Turning an unconverged T2′ solve into a rigorous bound: Br···H···AlH₂ with H1 2.69 Å from Br and 1.56 Å from Al (doublet), in cc-pVDZ

The reacting complex Br···H···AlH₂, with H1 2.69 Å from Br and 1.56 Å from Al, in a straight line. Its nuclei are fixed at these points, in Å:
H1 0 0 −1.357
Br 0 0 1.333
Al 0 0 −2.917
H4 0 −1.345 −3.693
H5 0 1.345 −3.693
We keep 13 electrons in 41 localized ROHF/cc-pVDZ orbitals of the doublet, and freeze 38 core electrons. Filled in Hartree–Fock: 1 = σ(H1–Al), 2 = s(Br), 3 = px(Br), 4 = py(Br), 5 = σ(Al–H4), 6 = σ(Al–H5). Half filled: 7 = pz(Br). Empty: 8 = σ*(H1–Al), 9 = px(Al), 10 = σ*(Al–H4), 11 = σ*(Al–H5). Outer (empty, and beyond the valence shells): 12–15 = s, px, py, pz on H1; 16–24 = s, px, py, pz, dxy, dyz, dz², dxz, dx²−y² on Br; 25–33 = s, px, py, pz, dxy, dyz, dz², dxz, dx²−y² on Al; 34–37 = s, px, py, pz on H4; 38–41 = s, px, py, pz on H5.

H is the Hamiltonian in these orbitals, defined by its integrals rounded to doubles, and E₀ is its lowest doublet energy, in this finite basis and not the continuum. Energies are in millihartree, measured from the Hartree–Fock energy, rounded to −2815.99544 hartree. Hartree–Fock means the solution that our iterations reach, which need not be the lowest. Bounds are proved, rounding errors included, and other numbers are only computed. The bounds are rounded outwards, and the windows between them come from the printed numbers. A solve can stop short of its optimum, usually by under 0.1 millihartree, so two solves of the same program can differ slightly.

A lower bound L comes from a semidefinite program that writes H − L as a sum of squares, plus terms that vanish at this electron number and spin. The P, Q and G conditions supply the squares O†O in which O is a sum of terms a_p a_q (P), of terms a†_p a†_q (Q), or of terms a†_p a_q and a constant (G). The T2′ condition supplies (C + u)†(C + u) + (C + v)(C + v)†, whose three-body parts cancel. Here C is a sum of cubic terms a†_p a_q a_r, and u and v are sums of single annihilators. We take the state with S_z = S, and use the terms of T2′ that change S_z by ½. The dual program minimizes the energy over one- and two-electron density matrices that give the vanishing terms a zero mean and no allowed square a negative one. No real state need have these relaxed density matrices.

An upper bound comes from a trial state, for which we try two or more choices of orbitals and starting point, suggested by a rough solve with T2′, and keep the most promising. Apart from the bound, we compute the state's second-order perturbation correction, from a random sample of its terms if there are too many to sum.

A selected-CI trial state of about 2 million determinants in localized orbitals gives E₀ ≤ −215.3, and second-order perturbation theory would lower its energy by 0.65. P, Q and G give E₀ ≥ −268.0, so the window between the bounds is 52.7 wide.

An iterative solver never satisfies the identity exactly. Any coefficients prove some bound. Subtract the Q, G and T2′ squares and the vanishing terms from H, choosing the latter so that no one-electron part is left. What remains is a constant c plus a sum over pairs of electrons of one two-electron operator K, which in an exact certificate would be the Gram matrix of the P squares. Each pair contributes at least K's lowest eigenvalue λ for its spin. With 7 electrons of spin up and 6 of spin down, there are 7·6/2 = 21 pairs ↑↑, 7·6 = 42 pairs ↑↓ and 6·5/2 = 15 ↓↓. So E₀ ≥ c + 21 λ(↑↑) + 42 λ(↑↓) + 15 λ(↓↓). In the tables we round c and each λ down, and work out that bound from them.

We add T2′, and solve with an augmented Lagrangian method that works on the squares' coefficients directly. It penalizes the identity's squared error, its Lagrange multipliers are the density matrices, and each step is one quasi-Newton update. We stop after various numbers of steps. The energy of the density matrices is no bound, as they aren't yet feasible or optimal.
steps | energy of the density matrices | c | λ(↑↑) | λ(↑↓) | λ(↓↓) | E₀ ≥
20 | −218.6 | −901.71 | −19.5 | −52.7 | −13.8 | −3731.7
45 | −221.1 | −272.43 | −4.27 | −11.4 | −4.93 | −914.9
75 | −220.4 | −223.22 | −2.43 | −5.18 | −2.18 | −524.6
115 | −215.7 | −232.13 | −3.69 | −5.72 | −1.91 | −578.6
165 | −217.0 | −226.46 | −1.79 | −3.65 | −1.88 | −445.6
225 | −217.5 | −223.47 | −1.75 | −4.41 | −1.62 | −469.8
380 | −217.6 | −218.81 | −0.471 | −0.736 | −0.121 | −261.5
620 | −217.2 | −217.03 | −0.777 | −1.68 | −0.290 | −308.3
860 | −217.3 | −217.38 | −0.529 | −0.740 | −0.206 | −262.7

Look at step 75, where the eigenvalues cost about 21·2.43 + 42·5.18 + 15·2.18 = 301.3. That assumes that every pair sits in K's lowest eigenvector. Here are its three lowest for each spin, with their largest components on pairs of orbitals, and the number of pairs that the trial state has in each.
spin | eigenvalue | largest components | pairs in the trial state
↑↑ | −2.43 | 0.54 (10,9) + 0.50 (11,9) + 0.38 (9,8) | 0.000
↑↑ | −1.91 | 0.47 (9,1) + 0.28 (32,1) − 0.26 (9,8) | 0.002
↑↑ | −1.82 | 0.42 (25,7) + 0.28 (10,7) + 0.27 (33,7) | 0.048
↑↓ | −5.18 | 0.29 (9,8) + 0.26 (6,26) − 0.24 (9,10) | 0.000
↑↓ | −4.21 | 0.42 (9,25) + 0.27 (8,26) − 0.26 (33,9) | 0.000
↑↓ | −3.43 | 0.30 (25,9) + 0.22 (28,9) − 0.19 (9,33) | 0.000
↓↓ | −2.18 | 0.31 (31,9) − 0.25 (9,8) − 0.24 (26,8) | 0.000
↓↓ | −2.00 | 0.36 (26,6) − 0.35 (11,9) − 0.21 (35,5) | 0.000
↓↓ | −1.94 | 0.41 (41,6) − 0.16 (41,33) − 0.15 (31,6) | 0.002

One remedy bounds the remainder with P, Q and G in place of P alone. We hold that step's T2′ squares fixed, multiply their sum by a factor θ, and solve the cheaper program for the other squares. Taking θ below 1 leaves a share of H to absorb the error. For an exact certificate it would cost at most (1 − θ) times the gain of T2′ over P, Q and G.
θ | E₀ ≥ | window
1 | −258.5 | 43.2
0.995 | −246.9 | 31.6
0.99 | −240.4 | 25.1
0.98 | −234.1 | 18.8
0.9 | −229.7 | 14.4

Another remedy repairs the identity. From step 75 we stop optimizing the bound, and only minimize the identity's squared error over the coefficients of all the squares.
repair steps | c | λ(↑↑) | λ(↑↓) | λ(↓↓) | E₀ ≥
2 | −223.37 | −2.18 | −2.88 | −1.33 | −410.1
5 | −236.24 | −0.725 | −0.994 | −0.744 | −304.4
10 | −226.22 | −0.407 | −0.962 | −0.607 | −284.3
20 | −226.34 | −0.173 | −0.791 | −0.454 | −270.1
40 | −225.09 | −0.0148 | −0.0397 | −0.0419 | −227.7
80 | −225.06 | −0.0004 | −0.0019 | −0.0022 | −225.2
160 | −225.07 | −0.0001 | −0.0001 | −0.0001 | −225.1

Such a direct repair can cost the bound more than it needs to. A gradual one first goes on optimizing with the density matrices held fixed, while it raises the penalty on the error in three stages of 40 steps. Here are both, from each stop. From the 30th repair step on we check the bound now and then, until the error is negligible or we reach 300 steps, and give the best.
steps | E₀ ≥, after a direct repair | after a gradual one
20 | −282.8 | −224.6
45 | −235.2 | −219.8
75 | −225.1 | −218.9
115 | −221.7 | −218.1
165 | −219.8 | −217.7
225 | −219.0 | −217.6
380 | −217.6 | −217.4
620 | −217.3 | −217.3
860 | −217.3 | −217.3
A converged solve gives E₀ ≥ −217.3, a window of 2.0.